An organic radical with 11 nuclei, in a field

An electron spin 1/2 has H = 200 Sᶻ + Σ A S·I (model values, MHz) with 1 × ³¹P (I = 1/2, A = 40), 6 × ¹H (I = 1/2, A = 12) and 4 × ²H (I = 1, A = 8). Bound the lowest energy E at M = Sᶻ + Σ Iᶻ = −6, 0 and 6.

Bounds are rounded outwards (lower ones down, upper ones up), and the pieces' minima and the coefficients in Hψ/ψ are rounded down. Gains and percentages come from the printed bounds.

A star of bonds has no sign problem, so by Perron–Frobenius each group's total spin K is maximal in the lowest state, K = (1/2, 3, 4). Give each a piece A S·K + βSᶻ − μm, with m = Sᶻ + Kᶻ. These sum to H − μM if Σβ = 200 + 2μ, and then E ≥ μM + the sum of their minima. Their lower Breit–Rabi levels are −A/4 − μm − ½√(A²(K+½)² + 2Aβm + β²), or AK/2 ± β/2 − μm in the stretched states m = ±(K+½). With μ = 0, β = (112, 52, 36) gives E ≥ −69.465 − 46.555 − 35.942 = −151.962 at every M.

Barta's bound is E ≥ min Hψ/ψ for any ψ > 0, with the off-diagonal elements made negative. View a group as 2K qubits with n up, and take ψ = Π zⁿ. To the diagonal energy, flip-flops add −Σ|A|z(2K − n)/2 with the electron up, and −Σ|A|n/(2z) with it down.

M = −6. The basis state Sᶻ = −1/2, Kᶻ = (1/2, −2, −4) gives E ≤ −(200 + 40×1/2 − 12×2 − 8×4)/2 = −82. With μ = −10.55 the minima are:
  A = 40, β = 65, at m = 0: −10 − ½√(40² + 65²) ≥ −48.161
  A = 12, β = 72.9, at m = −5/2: −3 − 26.375 − ½√(42² − 4374 + 72.9²) ≥ −55.377
  A = 8, β = 41, at m = −9/2 (stretched): 16 − 20.5 − 47.475 ≥ −51.975
So E ≥ −48.161 − 55.377 − 51.975 + 63.3 = −92.213. With z = (3.99, 1.47, 0.657), Hψ/ψ is at least:
  electron up, Σn = 1: −97.744 + 99.8n₁ + 14.82n₂ + 6.628n₃, least at (0, 0, 1): −91.116
  electron down, Σn = 2: −56 − 25.013n₁ − 10.082n₂ − 10.089n₃, least at (1, 0, 1): −91.102
So E ≥ −91.116 by Barta. Diagonalizing 8 states certifies [−87.0434, −87.0433], with ⟨Kᶻ⟩ ≈ (0.43, −2.12, −3.85).

M = 0. The basis state Sᶻ = −1/2, Kᶻ = (1/2, 3, −3) gives E ≤ −(200 + 40×1/2 + 12×3 − 8×3)/2 = −116. With μ = −4.3 the minima are:
  A = 40, β = 66, at m = 0: −10 − ½√(40² + 66²) ≥ −48.588
  A = 12, β = 57.4, at m = 1/2: −3 + 2.15 − ½√(42² + 688.8 + 57.4²) ≥ −38.757
  A = 8, β = 68, at m = −3/2: −2 − 6.45 − ½√(36² − 1632 + 68²) ≥ −41.192
So E ≥ −48.588 − 38.757 − 41.192 = −128.537. With z = (3.6, 3.6, 3.6), Hψ/ψ is at least:
  electron up, Σn = 7: −260.8 + 92n₁ + 27.6n₂ + 18.4n₃, least at (0, 0, 7): −132
  electron down, Σn = 8: −56 − 25.556n₁ − 7.667n₂ − 5.112n₃, least at (1, 6, 1): −132.67
So E ≥ −132.67 by Barta. Diagonalizing 28 states certifies [−120.616, −120.615], with ⟨Kᶻ⟩ ≈ (0.46, 2.11, −2.10).

M = 6. The basis state Sᶻ = −1/2, Kᶻ = (1/2, 3, 3) gives E ≤ −(200 + 40×1/2 + 12×3 + 8×3)/2 = −140. With μ = −2.6 the minima are:
  A = 40, β = 99, at m = 0: −10 − ½√(40² + 99²) ≥ −63.388
  A = 12, β = 43, at m = 5/2: −3 + 6.5 − ½√(42² + 2580 + 43²) ≥ −35.848
  A = 8, β = 52.8, at m = 5/2: −2 + 6.5 − ½√(36² + 2112 + 52.8²) ≥ −34.857
So E ≥ −63.388 − 35.848 − 34.857 − 15.6 = −149.693. With z = (6.93, 20.8, 31.7), Hψ/ψ is at least:
  electron up, Σn = 13: −1845.8 + 158.6n₁ + 130.8n₂ + 130.8n₃, least at (0, 6, 7): −145.4
  electron down, Σn = 14: −56 − 22.887n₁ − 6.289n₂ − 4.127n₃, least at (1, 6, 7): −145.51
So E ≥ −145.51 by Barta. Diagonalizing 8 states certifies [−143.3552, −143.3551], with ⟨Kᶻ⟩ ≈ (0.49, 2.90, 3.10).

Each bound's distance from the upper end of E's enclosure, relative to that end's gain below the basis state. The last two bounds optimize a log ψ that is quadratic in the n's:
M | gain | pieces | Barta | quadratic, lower | quadratic, upper
−6 | 5.0433 | 103% | 81% | −87.0434 (<0.01%) | −87.0433 (<0.01%)
0 | 4.615 | 172% | 261% | −121.38 (17%) | −120.576 (0.85%)
6 | 3.3551 | 189% | 64% | −143.3552 (<0.01%) | −143.3551 (<0.01%)